Raising a lower bound with batches of operators: 6 electrons in 5 orbitals of the cation [NH3+]N=O

The cation H₃N₂O⁺ (SMILES [NH3+]N=O, with its heavy atoms numbered from the left). Bond lengths in Å: N1–N2 1.68; N2–O 1.12. We keep 6 electrons in 5 delocalized RHF/cc-pVDZ orbitals, named by their main parts, and freeze the other 18. Filled in the mean field: 1 = sp(N2) + σ(N1–N2), 2 = π(N2–O), 3 = sp(N2) − σ(N1–N2). Empty: 4 = π*(N2–O), 5 = σ*(N1–N2–O).

Let a_p and b_p remove an up and a down electron from orbital p, and E_pq = a_p†a_q + b_p†b_q. Then H = Σ h_pq E_pq + ½ Σ (pq|rs) (E_pq E_rs − δ_qr E_ps) is defined by these rounded integrals, with h_pq = h_qp and (pq|rs) = (qp|rs) = (rs|pq). Any others are set to zero. That can drop small repulsion integrals, apart from their mean field, which we add to h. With that and the rounding, this H is only a model of the active space. Energies are in millihartree.
h11 = −3685, h22 = −3176, h33 = −3203, h44 = −2951, h55 = −2975, h13 = −166, h15 = 306, h24 = −383, h35 = −229
(11|11) = 669, (11|22) = 429, (11|33) = 572, (11|44) = 498, (11|55) = 586, (22|22) = 614, (22|33) = 404, (22|44) = 597, (22|55) = 470, (33|33) = 574, (33|44) = 454, (33|55) = 541, (44|44) = 626, (44|55) = 513, (55|55) = 606
(12|12) = 27, (13|13) = 155, (14|14) = 53, (15|15) = 97, (23|23) = 15, (24|24) = 189, (25|25) = 13, (34|34) = 29, (35|35) = 125, (45|45) = 21
(11|13) = 34, (11|15) = −86, (11|24) = 135, (11|35) = 8, (22|13) = 58, (22|15) = −60, (22|24) = −46, (22|35) = 83, (33|13) = 29, (33|24) = 108, (33|35) = 13, (44|13) = 85, (44|15) = −78, (44|24) = 10, (44|35) = 90, (55|13) = 6, (55|15) = −61, (55|24) = 85, (55|35) = 27
(12|14) = 36, (12|23) = 14, (12|25) = −7, (12|34) = 21, (12|45) = −11, (13|15) = −39, (13|24) = 43, (13|35) = 108, (14|23) = 21, (14|25) = −10, (14|34) = 31, (14|45) = −15, (15|24) = −32, (15|35) = −42, (23|25) = 3, (23|34) = 20, (23|45) = 2, (24|35) = 20, (25|34) = 2, (25|45) = 11, (34|45) = 3

E₀ is the lowest energy of this finite-basis H for N↑ = 3 up and N↓ = 3 down electrons. Write u_p = a_p†a_p and d_p = b_p†b_p for the occupations. ⟨H⟩ is linear in the moments, the expectation values of normal-ordered products, which make up the reduced density matrices (RDMs). As H is real, we can take the state to be real, so that a product and its adjoint have the same moment. We also average every state over exchanging up and down, so that ⟨d1⟩ = ⟨u1⟩ and so on. Minimizing ⟨H⟩ over all values of the moments that meet a chosen set of necessary conditions is a semidefinite program, and gives a lower bound (the variational 2-RDM method, or bootstrap).

The N-representability conditions that we impose are:
- Sum rules: ⟨(N↑ − 3)X⟩ = ⟨(N↓ − 3)X⟩ = 0, where X is 1, a_p†a_q or b_p†b_q.
- The square O†O has ⟨O†O⟩ ≥ 0 for every real combination O of the operators in a chosen basis, so that their moment matrix ⟨A†B⟩ is positive semidefinite. It has a block for each way of changing N↑ and N↓, up to exchanging them: a†a (with b†b and 1), a†b, aa, ba, a†a†, a†b†, a and a†. Complete blocks give the P (pair), Q (hole pair) and G (particle–hole) conditions.

For a cubic operator O, the three-body terms cancel in the anticommutator {O†, O} = O†O + OO†, which we take as its square. So ⟨{O†, O}⟩ ≥ 0 is one more condition on the same moments (Erdahl). Cubic operators in the basis get blocks of their own, with entries ⟨{A†, B}⟩. The blocks are a†aa (with b†ba) and b†aa, which if complete give the T2 condition, and aaa and baa, which give T1.

This H is small enough to diagonalize, so we do that first. To make a trial state, we take the main kets of the exact lowest state, and optimize and round their amplitudes. This trial state, which we don't normalize, gives an upper bound. In its kets, pq creates the singlet pair a_p†b_q† + a_q†b_p†, and pp creates a_p†b_p†.
ψ = 500|11 22 33⟩ − 103|11 33 44⟩ − 62|11 22 55⟩ − 25|22 33 55⟩ − 15|13 22 55⟩ − 15|22 33 44⟩ − 13|11 22 44⟩ + 13|11 44 55⟩ + 12|13 22 44⟩ − 7|12 33 45⟩ + 6|11 24 33⟩ − 6|11 24 35⟩ − 6|15 22 33⟩ + 6|33 44 55⟩ + 5|11 22 35⟩ − 3|11 25 34⟩ − 3|11 33 55⟩ + 3|13 44 55⟩ + 3|15 24 33⟩ + 3|22 44 55⟩ + |13 24 55⟩
Its energy is U ≈ −13113.341, and its correlation energy, counted from its first ket, is 68. The orbitals hold 1.99, 1.92, 1.97, 0.09 and 0.04 electrons, each rounded separately. By the gap we mean U minus the lower bound, and by a gain or loss a rise or fall of the lower bound. We also use E₀ to judge our progress and decide when to stop.

We start with every linear and quadratic operator in the basis. The bound is then −13116.126.

For a large molecule, one solve for each operator is too slow, so here we add batches of up to 5. A candidate is an operator or small group that would give its block a negative eigenvalue at the minimizer, and its square is that of the lowest eigenvector. In each round we shortlist up to 80 candidates, by cheap estimates that use ψ. Choices are made before rounding, and ties or very near ties are broken arbitrarily. Gains, losses and computed bounds follow from the rounded gaps, so a very small gain or loss shows as zero. Moments, matrix entries, weights and other diagnostics are each rounded from unrounded values, so they can disagree in the last digits, or show as zero when small. Numbers are computed in floating point unless they are called proved. Proved bounds are rounded outwards, and the windows between them come from the printed numbers, as do percentages. By the minimizer we mean the optimal moments, taken near their analytic centre if they aren't unique.

If a square averages to −v at the minimizer, forcing it up to zero should raise the bound by about kv²/2, where k is its stiffness. A new operator often gains more than that, since it allows other squares too. One extra solve gives the stiffness of every square: 1/k = gᵀ(∇²Φ)⁻¹g, where g is the gradient of that average with respect to the independent moments, and Φ = −μ Σ log det is the interior-point solver's barrier, summed over the blocks and scalar inequalities, at the central path's point with μ = gap/200.

Candidates can overlap, if they push the minimizer the same way. With C_ij = g_iᵀ(∇²Φ)⁻¹g_j, the overlap of two is C_ij/√(C_ii C_jj), and a batch's joint estimate is the maximum of w·v − wᵀCw/2 over weights w ≥ 0. We fill batches in several ways: by violation per operator, by estimate per operator, by whatever adds most to the joint estimate per operator, and by estimate within each of the two most promising blocks, if that gives a full batch that is new. We then solve again for each batch and keep the best. The gains of single candidates and pairs are shown only for comparison, and the pairs are mostly those with the lowest and highest overlaps.

Round 1. The gap is 2.785.
The candidates in any of the batches:
add | lowest eigenvector of the enlarged matrix | eigenvalue −v | eigenvector's square in ψ | k | kv²/2 | gain
b4†a4a2, b5†a4a1, b5†a5a2, b5†a4a3 | 0.8 b5†a5a2 − 0.5 b4†a4a2 − 0.2 b5†a4a1 + 0.2 b5†a4a3 | −0.0024 | 0.0013 | 50000 | 0.14 | 0.206
b5†a5a4 | b5†a5a4 | −0.000016 | 0.00036 | 130000 | <0.001 | 0.000
b3a4a2, b2a5a2, b2a4a3, b1a5a3 | 0.7 b2a4a3 − 0.6 b1a5a3 + 0.4 b3a4a2 + 0.2 b2a5a2 | −0.0018 | 0.0016 | 110000 | 0.18 | 0.212
Some pairs of them:
one | other | overlap | gain from both
b4†a4a2, b5†a4a1, b5†a5a2, b5†a4a3 | b5†a5a4 | −0.27 | 0.288
b4†a4a2, b5†a4a1, b5†a5a2, b5†a4a3 | b3a4a2, b2a5a2, b2a4a3, b1a5a3 | 0.40 | 0.280
b5†a5a4 | b3a4a2, b2a5a2, b2a4a3, b1a5a3 | −0.31 | 0.229
The batches:
filled by | candidates | sum of estimates | joint estimate | gain
most violated | b4†a4a2, b5†a4a1, b5†a5a2, b5†a4a3; b5†a5a4 | 0.14 | 0.15 | 0.288
highest estimates | b3a4a2, b2a5a2, b2a4a3, b1a5a3; b5†a5a4 | 0.18 | 0.18 | 0.229
best joint estimate | b3a4a2, b2a5a2, b2a4a3, b1a5a3; b5†a5a4 | 0.18 | 0.18 | 0.229
We keep b4†a4a2, b5†a4a1, b5†a5a2, b5†a4a3 and b5†a5a4.

The dual solution is a certificate: it writes ⟨H⟩ as the bound plus nonnegative terms, such as weighted squares. A term's slack is its value in ψ, so the slacks add up to the gap and show where the bound, or ψ, falls short. In a tight certificate, an operator's square can therefore have a large weight only if the operator nearly annihilates ψ. A certificate's split into squares isn't unique, so squares that we quote in different places can come from different splits.

Round 2. The gap is 2.497.
Slack in each block or other part of the certificate, leaving out any that rounds to zero: a†a 1.09, a†b 0.40, ba 0.16, a†a† 0.16, a†b† 0.51, b†aa 0.18.
Terms with most slack, taking at most one from each block: the square of a2†a4 + b2†b4 − 0.56 a1†a5 − 0.56 b1†b5 + … with weight 157 has 0.39; the square of a1†b2 − 0.86 a1†b4 + 0.42 a3†b2 − 0.34 a3†b4 + … with weight 84 has 0.17; the square of b5†a5a2 − 0.53 b4†a4a2 − 0.27 b5†a5a4 − 0.25 b5†a4a1 + … with weight 115 has 0.15.
The off-diagonal moments that lower the minimizer's energy most, relative to ψ, are ⟨a3†a5⟩ = 0.0100 (0.0076 in ψ; coefficient −916 in ⟨H⟩, counting every term with this moment), ⟨a1†b2†b4a5⟩ = 0.031 (0.019 in ψ; coefficient −128 in ⟨H⟩) and ⟨a1†b1†b5a5⟩ = −0.056 (−0.049 in ψ; coefficient 194 in ⟨H⟩).
The candidates in any of the batches:
add | eigenvector | −v | in ψ | k | kv²/2 | gain
b1†a5a2, b2†a4a2 | 0.7 b2†a4a2 + 0.5 b4†a4a2 − 0.5 b5†a5a2 + 0.1 b5†a4a1 + … | −0.0010 | 0.00068 | 200000 | 0.10 | 0.124
b1†a5a4 | 0.8 b5†a5a2 − 0.4 b4†a4a2 + 0.4 b5†a5a4 + 0.03 b1†a5a4 + … | −0.00072 | 0.00069 | 490000 | 0.13 | 0.101
b2†a4a2 | 0.5 b4†a4a2 + 0.5 b2†a4a2 − 0.5 b5†a5a2 + 0.4 b5†a5a4 + … | −0.00055 | 0.00044 | 190000 | 0.029 | 0.053
b3†a5a2 | 0.8 b5†a5a4 + 0.4 b4†a4a2 − 0.4 b5†a5a2 + 0.05 b3†a5a2 + … | −0.00015 | 0.00037 | 610000 | 0.007 | 0.019
b3†a4a3 | 0.5 b4†a4a2 + 0.5 b5†a5a4 − 0.5 b3†a4a3 − 0.4 b5†a5a2 + … | −0.00048 | 0.00082 | 170000 | 0.020 | 0.038
b4†a5a3 | 0.8 b5†a5a2 + 0.4 b4†a5a3 − 0.3 b4†a4a2 − 0.2 b5†a4a1 + … | −0.00048 | 0.0011 | 240000 | 0.028 | 0.042
b1a5a1, b1a5a3 | b1a5a3 − 0.3 b1a5a1 | −0.00021 | 0.00063 | 200000 | 0.004 | 0.005
Some pairs of them:
one | other | overlap | gain from both
b1†a5a2, b2†a4a2 | b3†a5a2 | 0.19 | 0.144
b1†a5a4 | b2†a4a2 | −0.15 | 0.178
b1†a5a4 | b4†a5a3 | 0.31 | 0.108
b3†a5a2 | b3†a4a3 | 0.29 | 0.044
The batches:
filled by | candidates | sum of estimates | joint estimate | gain
most violated | b1†a5a4; b2†a4a2; b3†a4a3; b4†a5a3; b3†a5a2 | 0.214 | 0.20 | 0.275
highest estimates | b1†a5a4; b1†a5a2, b2†a4a2; b4†a5a3; b3†a4a3 | 0.278 | 0.23 | 0.312
best joint estimate | b1†a5a4; b2†a4a2; b3†a4a3; b1a5a1, b1a5a3 | 0.183 | 0.20 | 0.238
We keep b1†a5a2, b1†a5a4, b2†a4a2, b3†a4a3 and b4†a5a3.

Round 3. The gap is 2.185.
The candidates in any of the batches:
add | eigenvector | −v | in ψ | k | kv²/2 | gain
b1†a2a1, b1†a3a2, b2†a3a1 | 0.8 b1†a2a1 + 0.5 b1†a3a2 − 0.2 b2†a4a2 + 0.2 b2†a3a1 + … | −0.0013 | 0.00038 | 87000 | 0.074 | 0.103
b2†a5a1 | 0.7 b2†a5a1 + 0.5 b2†a4a2 + 0.3 b4†a4a2 + 0.2 b1†a5a2 + … | −0.00069 | 0.00072 | 81000 | 0.019 | 0.067
b3†a4a1 | 0.6 b3†a4a3 − 0.5 b2†a4a2 − 0.4 b4†a4a2 + 0.4 b3†a4a1 + … | −0.00056 | 0.00040 | 130000 | 0.020 | 0.051
b3†a5a2 | 0.7 b2†a4a2 + 0.5 b4†a4a2 − 0.5 b3†a4a3 − 0.1 b3†a5a2 + … | −0.00047 | 0.00056 | 270000 | 0.030 | 0.043
b4†a5a1 | 0.8 b4†a5a3 − 0.3 b4†a5a1 + 0.3 b5†a5a2 − 0.3 b5†a5a4 + … | −0.00093 | 0.0010 | 190000 | 0.082 | 0.105
b5†a2a1 | 0.7 b5†a5a2 + 0.6 b2†a4a2 + 0.4 b4†a4a2 − 0.019 b5†a2a1 + … | −0.00027 | 0.00020 | 330000 | 0.012 | 0.010
b3a3a1, b5a5a1, b3a5a3, b5a5a3 | 0.9 b5a5a1 − 0.5 b5a5a3 + 0.1 b3a5a3 + 0.1 b3a3a1 | −0.0012 | 0.00041 | 280000 | 0.20 | 0.246
Some pairs of them:
one | other | overlap | gain from both
b1†a2a1, b1†a3a2, b2†a3a1 | b2†a5a1 | 0.56 | 0.146
b1†a2a1, b1†a3a2, b2†a3a1 | b3†a4a1 | 0.65 | 0.128
b1†a2a1, b1†a3a2, b2†a3a1 | b5†a2a1 | −0.11 | 0.128
b3†a4a1 | b4†a5a1 | 0.19 | 0.144
The batches:
filled by | candidates | sum of estimates | joint estimate | gain
most violated | b4†a5a1; b2†a5a1; b3†a4a1; b3†a5a2; b5†a2a1 | 0.163 | 0.13 | 0.285
highest estimates | b4†a5a1; b3a3a1, b5a5a1, b3a5a3, b5a5a3 | 0.282 | 0.30 | 0.339
best joint estimate | b4†a5a1; b3a3a1, b5a5a1, b3a5a3, b5a5a3 | 0.282 | 0.30 | 0.339
block b†aa only | b4†a5a1; b3†a5a2; b1†a2a1, b1†a3a2, b2†a3a1 | 0.186 | 0.17 | 0.248
We keep b4†a5a1, b3a3a1, b5a5a1, b3a5a3 and b5a5a3. Since b4†a5a1 takes an electron from the nearly empty σ*(N1–N2–O), and its adjoint puts an electron into the nearly full sp(N2) + σ(N1–N2), both nearly annihilate ψ, and its square averages to only 0.017 there. The new certificate has b4†a5a1 in the square of b4†a4a2 − 0.94 b4†a5a3 + 0.89 b2†a4a2 + 0.62 b5†a5a4 + 0.4 b4†a5a1 + …, with weight 68, and its cross terms with b4†a5a1 supply −34 of the coefficient −60 of ⟨a1†b5†b4a4⟩ in ⟨H⟩.

Round 4. The gap is 1.846.
Terms with most slack: the square of a2†a4 + b2†b4 − 0.55 a1†a5 − 0.55 b1†b5 + … with weight 176 has 0.30; the square of b5a5a1 − 0.57 b5a5a3 + 0.26 b3a5a3 + 0.11 b3a3a1 with weight 226 has 0.14.
Off the diagonal, the energy is lowered most by ⟨a1†b1†b5a5⟩ = −0.057 (−0.049 in ψ; coefficient 194 in ⟨H⟩), ⟨a3†a5⟩ = 0.0092 (0.0076 in ψ; coefficient −916 in ⟨H⟩), ⟨a1†b2†b4a5⟩ = 0.028 (0.019 in ψ; coefficient −128 in ⟨H⟩) and ⟨a2†b2†b4a4⟩ = −0.1981 (−0.1967 in ψ; coefficient 378 in ⟨H⟩).
The candidates in any of the batches:
add | eigenvector | −v | in ψ | k | kv²/2 | gain
b2†a4a1, b2†a5a2, b3†a4a2 | 0.8 b3†a4a2 − 0.6 b2†a5a2 + 0.2 b2†a4a1 | −0.00075 | 0.00045 | 260000 | 0.073 | 0.067
b2†a5a1 | 0.6 b2†a5a1 + 0.5 b2†a4a2 + 0.5 b5†a5a2 − 0.2 b4†a5a3 + … | −0.00046 | 0.00067 | 150000 | 0.016 | 0.039
b3†a4a1 | 0.6 b3†a4a3 − 0.5 b4†a4a2 + 0.4 b3†a4a1 − 0.3 b2†a4a2 + … | −0.00036 | 0.00042 | 170000 | 0.011 | 0.034
b3†a5a2 | 0.6 b4†a4a2 + 0.5 b2†a4a2 − 0.5 b5†a5a4 − 0.08 b3†a5a2 + … | −0.00025 | 0.00036 | 500000 | 0.016 | 0.029
b4a2a1 | 0.8 b5a5a1 + 0.5 b4a2a1 − 0.4 b5a5a3 + 0.2 b3a5a3 + … | −0.00046 | 0.00065 | 220000 | 0.023 | 0.031
b5a3a1 | 0.6 b5a5a1 − 0.6 b5a3a1 − 0.5 b5a5a3 + 0.2 b3a5a3 + … | −0.00076 | 0.00043 | 210000 | 0.061 | 0.076
b1a5a1 | 0.7 b3a5a3 + 0.5 b5a5a1 − 0.3 b1a5a1 − 0.3 b5a5a3 + … | −0.00078 | 0.00056 | 390000 | 0.12 | 0.115
b3a5a1 | 0.6 b3a5a1 − 0.6 b5a5a1 − 0.4 b3a5a3 + 0.3 b5a5a3 + … | −0.0010 | 0.00027 | 280000 | 0.14 | 0.114
b4a5a2 | 0.8 b5a5a1 − 0.5 b5a5a3 + 0.2 b3a5a3 − 0.2 b4a5a2 + … | −0.00011 | 0.00033 | 3700000 | 0.022 | 0.033
b2a5a4 | 0.7 b5a5a1 − 0.5 b2a5a4 − 0.4 b5a5a3 + 0.2 b3a5a3 + … | −0.00027 | 0.00029 | 960000 | 0.035 | 0.055
Some pairs of them:
one | other | overlap | gain from both
b3†a5a2 | b5a3a1 | 0.07 | 0.094
b4a2a1 | b5a3a1 | −0.16 | 0.108
b5a3a1 | b3a5a1 | 0.68 | 0.116
b4a5a2 | b2a5a4 | 0.56 | 0.061
The batches:
filled by | candidates | sum of estimates | joint estimate | gain
most violated | b3a5a1; b1a5a1; b5a3a1; b4a2a1; b2†a5a1 | 0.360 | 0.21 | 0.242
highest estimates | b3a5a1; b1a5a1; b5a3a1; b2a5a4; b4a5a2 | 0.378 | 0.22 | 0.214
best joint estimate | b3a5a1; b1a5a1; b2a5a4; b4a2a1; b3†a4a1 | 0.329 | 0.27 | 0.274
block b†aa only | b2†a4a1, b2†a5a2, b3†a4a2; b3†a5a2; b2†a5a1 | 0.105 | 0.092 | 0.158
We keep b3†a4a1, b4a2a1, b1a5a1, b3a5a1 and b2a5a4. Since b3†a4a1 puts an electron into the nearly full sp(N2) − σ(N1–N2), and its adjoint puts an electron into the nearly full sp(N2) + σ(N1–N2), both nearly annihilate ψ, and its square averages to only 0.0042 there. The new certificate has b3†a4a1 in the square of b5†a5a2 − 0.91 b4†a4a2 − 0.73 b2†a4a2 + 0.29 b3†a4a1 − 0.24 b5†a4a1 + …, with weight 109, and its cross terms with b3†a4a1 supply 15 of the coefficient 32 of ⟨d1a3†a5⟩ in ⟨H⟩.

Round 5. The gap is 1.572.
Slack by part: a†a 0.67, a†b 0.19, ba 0.10, a†a† 0.07, a†b† 0.24, b†aa 0.12, baa 0.18.
The candidates in any of the batches:
add | eigenvector | −v | in ψ | k | kv²/2 | gain
b1†a2a1, b1†a3a2, b2†a3a1 | 0.8 b1†a2a1 + 0.5 b1†a3a2 + 0.2 b2†a3a1 − 0.2 b5†a5a2 + … | −0.00090 | 0.00036 | 96000 | 0.039 | 0.061
b1†a4a3 | 0.6 b3†a4a1 − 0.5 b4†a4a2 − 0.4 b2†a4a2 + 0.3 b1†a4a3 + … | −0.00037 | 0.00034 | 160000 | 0.011 | 0.019
b2†a5a1 | 0.6 b2†a4a2 + 0.6 b2†a5a1 + 0.5 b4†a4a2 − 0.2 b4†a5a3 + … | −0.00031 | 0.00042 | 210000 | 0.010 | 0.042
b2a2a1, b4a4a1, b2a3a2, b4a4a3 | 0.7 b5a5a1 − 0.6 b4a4a1 − 0.3 b4a4a3 + 0.2 b3a5a1 + … | −0.00079 | 0.00047 | 220000 | 0.069 | 0.161
b4a5a4 | 0.9 b3a5a1 − 0.2 b1a5a1 + 0.2 b2a5a4 + 0.024 b4a5a4 + … | −0.00018 | 0.00043 | 340000 | 0.006 | 0.008
Some pairs of them:
one | other | overlap | gain from both
b1†a2a1, b1†a3a2, b2†a3a1 | b2†a5a1 | 0.49 | 0.100
b1†a4a3 | b2†a5a1 | 0.45 | 0.057
b2†a5a1 | b2a2a1, b4a4a1, b2a3a2, b4a4a3 | −0.10 | 0.198
b2a2a1, b4a4a1, b2a3a2, b4a4a3 | b4a5a4 | 0.04 | 0.175
The batches:
filled by | candidates | sum of estimates | joint estimate | gain
most violated | b1†a4a3; b2†a5a1; b1†a2a1, b1†a3a2, b2†a3a1 | 0.060 | 0.040 | 0.117
highest estimates | b2a2a1, b4a4a1, b2a3a2, b4a4a3; b1†a4a3 | 0.080 | 0.084 | 0.178
best joint estimate | b2a2a1, b4a4a1, b2a3a2, b4a4a3; b2†a5a1 | 0.079 | 0.085 | 0.198
block baa only | b2a2a1, b4a4a1, b2a3a2, b4a4a3; b4a5a4 | 0.075 | 0.073 | 0.175
We keep b2†a5a1, b2a2a1, b4a4a1, b2a3a2 and b4a4a3. The new certificate has b2†a5a1 in the square of b4†a4a2 + 0.65 b2†a4a2 + 0.43 b2†a5a1 − 0.3 b4†a5a3 + …, with weight 188, and its cross terms with b2†a5a1 supply 49 of the coefficient 172 of ⟨a1†b4†b2a3⟩ in ⟨H⟩.

Round 6. The gap is 1.374.
The candidates in any of the batches:
add | eigenvector | −v | in ψ | k | kv²/2 | gain
b1†a4a1 | 0.7 b1†a4a1 + 0.3 b5†a5a2 + 0.3 b2†a4a2 + 0.3 b3†a4a3 + … | −0.00025 | 0.00038 | 230000 | 0.007 | 0.019
b2†a5a3, b3†a5a2, b4†a3a1 | 0.7 b2†a5a3 + 0.6 b2†a5a1 + 0.2 b1†a5a2 + 0.2 b3†a5a2 + … | −0.0012 | 0.00061 | 53000 | 0.038 | 0.059
b3†a5a2 | 0.7 b2†a5a1 + 0.5 b5†a5a4 + 0.3 b3†a4a3 + 0.1 b3†a5a2 + … | −0.00035 | 0.00052 | 150000 | 0.009 | 0.025
b3†a5a4 | 0.9 b5†a5a4 + 0.3 b3†a4a3 + 0.3 b5†a5a2 − 0.018 b3†a5a4 + … | −0.00013 | 0.00020 | 500000 | 0.004 | 0.012
b5†a2a1 | 0.8 b5†a5a2 + 0.3 b4†a4a2 + 0.3 b3†a4a3 − 0.016 b5†a2a1 + … | −0.00019 | 0.00018 | 910000 | 0.016 | 0.025
b5†a3a2 | 0.7 b5†a5a2 − 0.5 b5†a5a4 − 0.3 b3†a4a3 − 0.017 b5†a3a2 + … | −0.00018 | 0.00025 | 780000 | 0.013 | 0.022
b1a3a1 | 0.6 b4a4a1 − 0.6 b5a5a3 − 0.3 b5a5a1 + 0.05 b1a3a1 + … | −0.0010 | 0.00011 | 220000 | 0.11 | 0.120
b2a5a2 | 0.7 b2a5a4 + 0.4 b3a5a3 + 0.4 b3a5a1 − 0.07 b2a5a2 + … | −0.00014 | 0.00046 | 700000 | 0.007 | 0.014
b4a5a2 | 0.7 b4a5a2 − 0.5 b5a5a1 + 0.4 b2a5a4 − 0.2 b3a5a1 + … | −0.00053 | 0.00027 | 370000 | 0.052 | 0.072
b1a5a3 | 0.6 b2a5a4 + 0.4 b3a5a1 − 0.4 b1a5a3 − 0.4 b3a5a3 + … | −0.00013 | 0.00035 | 720000 | 0.006 | 0.012
b4a5a4 | 0.6 b3a5a1 + 0.5 b2a5a4 + 0.4 b3a5a3 + 0.024 b4a5a4 + … | −0.00018 | 0.00046 | 520000 | 0.008 | 0.015
Some pairs of them:
one | other | overlap | gain from both
b2†a5a3, b3†a5a2, b4†a3a1 | b3†a5a4 | 0.00 | 0.087
b3†a5a2 | b5†a3a2 | 0.45 | 0.045
b3†a5a4 | b4a5a2 | −0.22 | 0.101
b2a5a2 | b4a5a4 | 0.83 | 0.020
The batches:
filled by | candidates | sum of estimates | joint estimate | gain
most violated | b1a3a1; b4a5a2; b2†a5a3, b3†a5a2, b4†a3a1 | 0.200 | 0.15 | 0.244
highest estimates | b1a3a1; b4a5a2; b5†a2a1; b5†a3a2; b3†a5a2 | 0.200 | 0.16 | 0.274
best joint estimate | b1a3a1; b4a5a2; b1†a4a1; b3†a5a4; b5†a2a1 | 0.189 | 0.19 | 0.346
block baa only | b1a3a1; b4a5a2; b4a5a4; b2a5a2; b1a5a3 | 0.183 | 0.15 | 0.254
block b†aa only | b5†a2a1; b5†a3a2; b2†a5a3, b3†a5a2, b4†a3a1 | 0.067 | 0.049 | 0.125
We keep b1†a4a1, b3†a5a4, b5†a2a1, b1a3a1 and b4a5a2.

Round 7. The gap is 1.028.
Slack by part: a†a 0.35, a†b 0.09, ba 0.07, a†a† 0.05, a†b† 0.19, b†aa 0.12, baa 0.16.
Terms with most slack: the square of a2†a4 + b2†b4 − 0.57 a1†a5 − 0.57 b1†b5 + … with weight 150 has 0.19; the square of b5a5a1 − 0.54 b2a5a4 + 0.47 b3a5a3 − 0.46 b5a5a3 + … with weight 232 has 0.11.
The candidates in any of the batches:
add | eigenvector | −v | in ψ | k | kv²/2 | gain
b1†a2a1, b1†a3a2, b3†a2a1 | 0.5 b1†a3a2 − 0.5 b1†a2a1 − 0.4 b3†a2a1 − 0.3 b2†a4a2 + … | −0.00050 | 0.00016 | 470000 | 0.059 | 0.085
b3†a5a2 | 0.8 b5†a5a4 − 0.3 b5†a5a2 + 0.3 b2†a5a1 + 0.1 b3†a5a2 + … | −0.00026 | 0.00018 | 530000 | 0.018 | 0.031
b5†a3a2 | 0.7 b5†a5a2 − 0.6 b5†a5a4 + 0.2 b4†a4a2 − 0.014 b5†a3a2 + … | −0.00015 | 0.000079 | 1500000 | 0.017 | 0.023
b4a3a2 | 0.7 b4a4a1 − 0.4 b5a5a1 − 0.4 b4a3a2 − 0.4 b5a5a3 + … | −0.00024 | 0.00014 | 510000 | 0.015 | 0.028
b3a4a2 | 0.7 b2a5a4 − 0.4 b3a5a1 + 0.3 b4a5a2 + 0.3 b3a4a2 + … | −0.00016 | 0.00023 | 150000 | 0.002 | 0.004
b5a4a2 | 0.7 b5a5a1 − 0.5 b5a4a2 − 0.3 b4a4a3 − 0.3 b2a5a4 + … | −0.00017 | 0.00011 | 310000 | 0.004 | 0.021
b2a5a2 | 0.7 b2a5a4 + 0.5 b4a5a2 + 0.4 b3a5a3 − 0.08 b2a5a2 + … | −0.00024 | 0.00034 | 1000000 | 0.029 | 0.036
b2a4a3 | 0.6 b5a5a1 − 0.5 b4a4a1 − 0.3 b4a4a3 − 0.2 b2a4a3 + … | −0.000072 | 0.00012 | 2600000 | 0.007 | 0.015
b1a5a3 | 0.4 b5a5a3 − 0.4 b2a5a4 + 0.4 b1a5a3 − 0.4 b4a4a1 + … | −0.00010 | 0.00015 | 1400000 | 0.007 | 0.016
b4a5a4 | 0.7 b2a5a4 + 0.4 b4a5a2 + 0.4 b3a5a3 + 0.02 b4a5a4 + … | −0.00015 | 0.00026 | 1200000 | 0.014 | 0.019
Some pairs of them:
one | other | overlap | gain from both
b3†a5a2 | b5†a3a2 | 0.64 | 0.042
b5a4a2 | b4a5a4 | 0.07 | 0.036
b2a5a2 | b4a5a4 | 0.65 | 0.037
b2a4a3 | b4a5a4 | −0.10 | 0.042
The batches:
filled by | candidates | sum of estimates | joint estimate | gain
most violated | b3†a5a2; b2a5a2; b4a3a2; b5a4a2; b3a4a2 | 0.068 | 0.052 | 0.101
highest estimates | b2a5a2; b1†a2a1, b1†a3a2, b3†a2a1; b3†a5a2 | 0.106 | 0.10 | 0.146
best joint estimate | b2a5a2; b1†a2a1, b1†a3a2, b3†a2a1; b5†a3a2 | 0.105 | 0.11 | 0.155
block b†aa only | b1†a2a1, b1†a3a2, b3†a2a1; b3†a5a2; b5†a3a2 | 0.094 | 0.076 | 0.135
block baa only | b2a5a2; b4a3a2; b4a5a4; b1a5a3; b2a4a3 | 0.072 | 0.043 | 0.156
We keep b4a3a2, b2a5a2, b2a4a3, b1a5a3 and b4a5a4.

Round 8. The gap is 0.872.
The candidates in any of the batches:
add | eigenvector | −v | in ψ | k | kv²/2 | gain
b1†a4a3, b3†a5a2, b4†a3a1 | 0.5 b1†a4a1 − 0.5 b5†a5a4 + 0.4 b3†a4a1 + 0.3 b1†a4a3 + … | −0.00057 | 0.000086 | 510000 | 0.083 | 0.120
b3†a3a2 | 0.7 b4†a4a2 + 0.4 b2†a4a2 − 0.3 b1†a4a1 − 0.2 b3†a3a2 + … | −0.00011 | 0.00016 | 750000 | 0.005 | 0.011
b5†a3a2 | 0.7 b5†a5a2 − 0.6 b5†a5a4 + 0.2 b4†a4a2 − 0.014 b5†a3a2 + … | −0.00015 | 0.000052 | 1600000 | 0.018 | 0.019
b5a3a1 | 0.5 b5a5a1 + 0.5 b3a5a3 − 0.5 b5a5a3 − 0.3 b5a3a1 + … | −0.000062 | 0.00014 | 1900000 | 0.004 | 0.010
b2a4a1 | 0.5 b2a4a1 + 0.4 b3a5a3 + 0.3 b3a5a1 − 0.3 b1a5a1 + … | −0.00015 | 0.00024 | 1100000 | 0.012 | 0.018
b1a4a2 | 0.5 b3a5a3 + 0.4 b3a5a1 − 0.4 b1a5a1 + 0.3 b1a4a2 + … | −0.00017 | 0.00021 | 1200000 | 0.017 | 0.028
b3a4a2 | 0.6 b3a5a1 + 0.3 b1a5a3 − 0.3 b1a5a1 − 0.2 b3a4a2 + … | −0.00012 | 0.00016 | 990000 | 0.007 | 0.017
b5a4a2 | 0.5 b5a5a3 − 0.5 b4a4a1 − 0.4 b5a5a1 + 0.3 b5a4a2 + … | −0.000046 | 0.00018 | 710000 | 0.001 | 0.008
Some pairs of them:
one | other | overlap | gain from both
b1†a4a3, b3†a5a2, b4†a3a1 | b2a4a1 | 0.32 | 0.147
b3†a3a2 | b2a4a1 | 0.01 | 0.028
b3†a3a2 | b3a4a2 | −0.29 | 0.037
b3a4a2 | b5a4a2 | 0.29 | 0.022
The batches:
filled by | candidates | sum of estimates | joint estimate | gain
most violated | b1†a4a3, b3†a5a2, b4†a3a1; b1a4a2; b5†a3a2 | 0.118 | 0.093 | 0.136
highest estimates | b1†a4a3, b3†a5a2, b4†a3a1; b1a4a2; b5†a3a2 | 0.118 | 0.093 | 0.136
best joint estimate | b1†a4a3, b3†a5a2, b4†a3a1; b3†a3a2; b3a4a2 | 0.095 | 0.10 | 0.192
block b†aa only | b1†a4a3, b3†a5a2, b4†a3a1; b5†a3a2; b3†a3a2 | 0.106 | 0.10 | 0.178
block baa only | b1a4a2; b2a4a1; b3a4a2; b5a3a1; b5a4a2 | 0.041 | 0.033 | 0.070
We keep b1†a4a3, b3†a3a2, b3†a5a2, b4†a3a1 and b3a4a2.

With 40 operators added, the bound is −13114.021 and the gap is 0.680. We stop here to keep the program small.

To judge what completing one block would gain, we can add up kv²/2 over the negative eigenvectors that it would have at the last minimizer:
block | lowest eigenvalue | Σ kv²/2 | gain
a†aa | −0.0012 | 2.4 | 0.595
b†aa | −0.00067 | 0.33 | 0.353
aaa | 0 | 0 | 0.000
baa | −0.00055 | 0.059 | 0.080
Completing every cubic block would leave a gap of 0.085.

Call an orbital full if it holds over 1.5 electrons in ψ, empty if under 0.5, and otherwise half-full. This is what the bound loses when a whole class of operators is taken out of the basis, leaving aside the constant and any linear operators:
takes electrons from | puts them into | operators | loss
empty, full | full | 8 | 0.527
empty, empty | full | 2 | 0.163
full, full | full | 1 | 0.059
full, full | empty | 2 | 0.129
empty, full | empty | 6 | 0.476
empty, empty | empty | 1 | 0.086
full, full, full | – | 4 | 0.626
empty, full, full | – | 9 | 0.311
empty, empty, full | – | 6 | 0.720
empty, empty, empty | – | 1 | 0.026

The sum-of-squares certificate for the conditions that we chose, rounded to rational numbers and verified in exact arithmetic, proves E₀ ≥ −13114.021. These are some of its main squares:
weight | operator | slack
294 | b1†a4a1 − 0.39 b2†a5a1 + 0.36 b5†a5a4 + 0.25 b1†a4a3 + … | 0.05
269 | b5a5a1 + 0.48 b3a5a3 − 0.4 b4a4a1 − 0.36 b2a5a4 + … | 0.06
173 | b2a5a4 + 0.73 b4a5a2 − 0.68 b4a4a1 + 0.29 b3a5a3 + … | 0.05
171 | b5†a5a4 + 0.63 b3†a4a3 − 0.52 b3†a4a1 − 0.36 b1†a4a3 + … | 0.03
107 | b3a5a1 + 0.65 b5a5a3 − 0.48 b4a5a2 + 0.47 b1a5a3 + … | 0.02
15 | b4a4a1 − 0.82 b4a5a2 − 0.47 b5a5a3 + 0.4 b4a2a1 + … | 0.01

With the trial state, we have proved −13114.021 ≤ E₀ ≤ −13113.340, a window of 0.681, or 1.0% of ψ's correlation energy. Our earlier diagonalization gave E₀ ≈ −13113.401, so the lower bound is off by 0.620 and the upper by 0.061.